H₂⁺ at a bond length of 4 in a spheroidal cavity, lowest πu state: a short moment bootstrap, with its complete proof

An electron moves around two fixed nuclei on the z axis: A, of charge 1, at z = −2, and B, of charge 1, at z = 2. Its distances are a from A and b from B. A hard wall confines it to a + b ≤ 12. E is the lowest level with angular momentum 1 about the z axis. In atomic units, without the constant Coulomb energy between A and B,
  H = −∇²/2 + V, with V = −1/a − 1/b.
A large variational calculation gives a computed E, which guides the searches but is not used in the proofs. The task is to bound E from both sides without a basis set, by a proof that can be checked by hand.

Use the prolate spheroidal coordinates λ = (a + b)/4 and μ = (a − b)/4, and let p = λ² − μ², so that 1 ≤ λ ≤ 3, −1 ≤ μ ≤ 1 and V = −λ/p. The lowest state is unique and has no nodes beyond those that its symmetry forces, so it is χ times a function of λ and μ that is even in μ, where χ = x + iy. As ∇²χ = 0, ∇²(χf) = χΔf, where Δf = ∇²f + 2∇χ·∇f/χ. Then
  |∇λ|² = (λ² − 1)/(4p), |∇μ|² = (1 − μ²)/(4p), ∇λ·∇μ = 0, Δλ = λ/p, Δμ = −μ/p.

Let ψ be the lowest state, ⟨X⟩ the mean of X with weight |ψ|², and g = ∇ ln(ψ/χ). For any function f, ⟨f(H − E)⟩ = 0, which after integrating by parts reads
  ⟨f|g|²/2 + f(V − E) − Δf/4⟩ = 0.
For any vector field Y, integrating by parts gives
  ⟨Y·g + div Y/2⟩ = 0,
where div includes the weight |χ|², so that div(h∇v) = ∇h·∇v + hΔv. Here Y and ∇f must stay bounded near the charges, have no jumps, and grow at most like a power, so that no boundary term is left. The bootstrap keeps a few of these identities, forgets that they come from a wave function, and allows any probability distribution of the configuration and of g that satisfies them. The bound is the lowest energy of any allowed distribution. An identity that this distribution already satisfies can't improve it alone. One that it violates may not either, if other distributions tie with it. To prove a bound, add the identities with multipliers, so that f and Y become sums. Completing the square in g gives
  ⟨f(V − E) − Δf/4 + div Y/2 − |Y|²/(2f)⟩ ≤ 0, provided that f ≥ 0.
So if the function in these brackets is nowhere negative with E₀ in place of E, then (E − E₀)⟨f⟩ ≥ 0, and E ≥ E₀. “Proved” means that this was verified rigorously for all configurations by Bernstein subdivision. Proved bounds are rounded outwards. Limits are for ε → 0⁺, and a vanishing probability can still add to a mean that is large there. The distributions are rounded, so they meet even the kept identities only to within about 3% of their terms.

Each round scans a list of 15 simple identities for single additions, taking each f with its matching Y. It also looks for groups, by adding all the identities up to some degree and, if they gain, dropping the least useful in turn. It sets aside additions that gain too little, are numerically doubtful, or would make more than 8 identities in all. Of the rest it keeps the one with the largest estimate of ln(old gap/new gap)/(n + 1), even if another has a better bound. Here n is the number of identities added, and the gap is to the computed E. Any other additions shown are picked afterwards, and only if their bounds are worse and don't nearly tie. The tests on the distributions also come afterwards, and play no part in the choice.

Start with (1) and (2):
  (1) f = 1: ⟨|g|²⟩/2 − ⟨λ/p⟩ − E = 0.
  (2) Y = ∇λ: ⟨∇λ·g⟩ + ⟨λ/p⟩/2 = 0.
With f = 1 and Y = 2∇λ, E ≥ −0.5 is proved.
The allowed distribution with the lowest energy is about this one (computed), which no wave function has:
  probability 1 at λ = 2, μ = 1 (on the axis, 2.0 from B), with g = −2∇λ
  probability 0.67ε at λ = 1 + ε, μ = 1 (at B), with g = −2∇λ

Round 1. Some of the candidate identities, tested on this distribution with E = −0.5:
  (3) Y = μ∇μ: ⟨μ∇μ·g⟩ + ⟨1/p⟩/8 − 5⟨μ²/p⟩/8 = 0.
    Here the left side is 0 + 0.084 − 0.418 ≈ −0.334.
  (4) Y = λ∇λ: ⟨λ∇λ·g⟩ + 5⟨λ²/p⟩/8 − ⟨1/p⟩/8 = 0.
    Here the left side is −1.00 + 1.04 − 0.08 ≈ −0.04.
Adding identities to those kept so far would give (computed):
  (3): E ≥ −0.357
  (4): no gain (meaning under about 1% of what is left to gain)
Keep (3). The optimum is near f = 1 and Y = 1.53∇λ − 0.61μ∇μ.
One more round was tried, but did not end in a better proved bound. The best bound proved along the way, by Bernstein subdivision, is E ≥ −0.358, with f = 1 and Y = 1.53∇λ − 0.6μ∇μ.

For a short proof, settle for E₀ = −0.36. Try larger and larger scales for the multipliers, rounding them to whole numbers one at a time and optimizing the rest again. The shortest proof found has f = 15 and Y = 23∇λ − 9μ∇μ. Then
  Δf = 0
  div Y = −(9 − 92λ − 45μ²)/(4p)
  |Y|² = 529(λ² − 1)/(4p) + 81μ²(1 − μ²)/(4p)
  U = f(V − E₀) − Δf/4 + div Y/2 = 0.025(216p − 5(9 + 28λ − 45μ²))/p
No term of f is negative, so it remains to show that 2fU ≥ |Y|². Multiply by D = 20(λ² − μ²), which is positive:
  2DU = −45 − 140λ + 216λ² + 9μ²
  D|Y|² = −2645 + 2645λ² + 405μ² − 405μ⁴
  N = D(2fU − |Y|²) = 1970 − 2100λ + 595λ² − 270μ² + 405μ⁴
N/(Df²) is lowest near λ = 1.8, μ = 0.55, so try simple squares, including some that are small there, along with factors that can't be negative in any configuration, and choose among them by linear programming:
  N = 33(7 − 4λ)² + 63(2 − λ)² + 90(1 − μ²)³ + 11 + 4λ² + 135μ⁴ + 90μ⁶
In the final forms, every term is a product of squares and of factors that are nonnegative in the allowed ranges, so N ≥ 0 everywhere, and E ≥ −0.36.

For an upper bound, try ψ = χP, with P equal to (3 − λ) times a polynomial. With the parameters optimized (computed), a constant polynomial gives −0.2198.
For one more term in it, seven candidates are tried. The best, and a few of those that do clearly worse, would give:
  λ²: −0.2845
  λ²μ²: −0.2269
  λ: −0.2934
  μ⁴: −0.2202
  λ³: −0.2756
Keep λ.
The other six are tried for the next term, and are listed in the same way:
  μ²: −0.2944
  λμ²: −0.2940
  λ²: −0.3031
Keep λ².

Take S = 0 and P = (10 − 6λ + λ²)(3 − λ). By the variational principle E ≤ ⟨WP² + |∇P|²/2⟩/⟨P²⟩, where ⟨X⟩ is now the mean of X with weight |χ|². Here
  W = V + ΔS/2 − |∇S|²/2 = −λ/p
  P² = 900 − 1680λ + 1324λ² − 564λ³ + 137λ⁴ − 18λ⁵ + λ⁶
  |∇P|²/2 = −(784 − 1008λ − 292λ² + 900λ³ − 483λ⁴ + 108λ⁵ − 9λ⁶)/(8p)
The volume element times |χ|² is proportional to (1 − μ²)(λ² − 1)(λ² − μ²), with μ from 0 to 1 and λ from 1 to 3. Every integrand is then a polynomial.
With the exact means, ⟨P²⟩ ≈ 1.6416 and ⟨WP² + |∇P|²/2⟩ ≈ −0.49752, which proves E ≤ −0.3030.

Together, −0.36 ≤ E ≤ −0.3030, a window of 0.057.